The mixture A₄B₃ in a two-dimensional trap, with Coulomb forces

Four bosons A of mass 6 and three bosons B of mass 1 move in ℝ², each with p²/2m + ½mx² (ħ = ω = 1). A pair at distance r has V = 0.4/r for AA, V = 0.2/r for AB and V = 0.1/r for BB. E is the ground-state energy.

Bounds, including those on the pairs' levels, are rounded outwards (lower ones down, upper ones up). The gap and its percentage come from the printed numbers.

The total mass is 24 + 3 = 27. Post's identity makes H − 1 a sum of pair terms ½wp² + ½kr² + V, with k = mm′/27 and w = (m + m′)²/(27mm′). Bazley's projection certifies their levels.
pair | number | k | w | √(wk) | first order | level ≥
AA | 6 | 4/3 | 4/27 | 0.4444 | 0.4444 + 1.2280 | 1.2664
AB | 12 | 2/9 | 49/162 | 0.2593 | 0.2593 + 0.3282 | 0.5202
BB | 3 | 1/27 | 4/27 | 0.07407 | 0.0741 + 0.1253 | 0.1682
So E ≥ 1 + 6 × 1.2664 + 12 × 0.5202 + 3 × 0.1682 = 15.3454.

The internal kinetic energy of A₄ and B₃ can be reshared, since any normalized mix of pᵢ − P/N, pⱼ − P′/N′ and two species' relative momentum is conjugate to r, with P and P′ their total momenta. A share s from N bosons of total mass M gives like pairs w = 4s/M, and n unlike pairs √w = Σ√(s(N − 1)²/Mn) + √((M + M′)²/27MM′n). A gives 0.89 (was 8/9) to AA and 0.11 (was 1/9) to AB; B gives 0.89 (was 8/9) to AB and 0.11 (was 1/9) to BB (0.58 s to optimize).
pair | w, rounded down | √(wk) | first order | level ≥
AA | 0.89 × 1/6 ≥ 0.14833 | 0.4447 | 0.4447 + 1.2276 | 1.2666
AB | [√(0.11 × 1/32) + √(0.89 × 1/9) + √(1/32)]² ≥ 0.30236 | 0.2592 | 0.2592 + 0.3282 | 0.5202
BB | 0.11 × 4/3 ≥ 0.14666 | 0.07370 | 0.0737 + 0.1256 | 0.1679
Now E ≥ 1 + 6 × 1.2666 + 12 × 0.5202 + 3 × 0.1679 = 15.3457.

From above take exp(−½Σar²), with a = 0.56 for AA, 0.14 for AB and 0.017 for BB. A pair has ⟨r²⟩ = R and ⟨1/r⟩ = √(π/R), where R is its resistance in a network of conductances a. Modes within A have stiffness 4 × 0.56 + 3 × 0.14 = 2.66 and within B have stiffness 4 × 0.14 + 3 × 0.017 = 0.611. Energies are rounded up.
pair | R | (1/2)a(1/m + 1/m′) | (1/2)kR | ⟨V⟩ | all such pairs
AA | 2/2.66 ≈ 0.7519 | 0.0934 | 0.5013 | 0.8177 | 8.4744
AB | (3/4)/2.66 + (2/3)/0.611 + 1/1.680 ≈ 1.9683005 | 0.0817 | 0.2188 | 0.2527 | 6.6384
BB | 2/0.611 ≈ 3.273 | 0.0170 | 0.0607 | 0.0980 | 0.5271
With the centre of mass, E ≤ 16.6399.

So 15.3457 ≤ E ≤ 16.6399. The gap 1.2942 is 16% of the trial state's Σ|⟨V⟩| = 8.23, and resharing gained little. Gaussians of the unrounded widths overshoot the reshared levels by totals of 0.9062 for AA, 0.3373 for AB and 0.0396 for BB, leaving 0.0111 for the trial state's extra kinetic energy and rounding.

Scaling every V gives:
V for AB | A's share to AB | Post | reshared | upper
0.04/r | 0.13 | 9.129 | 9.130 | 9.223
0.8/r | 0.11 | 29.870 | 29.870 | 36.632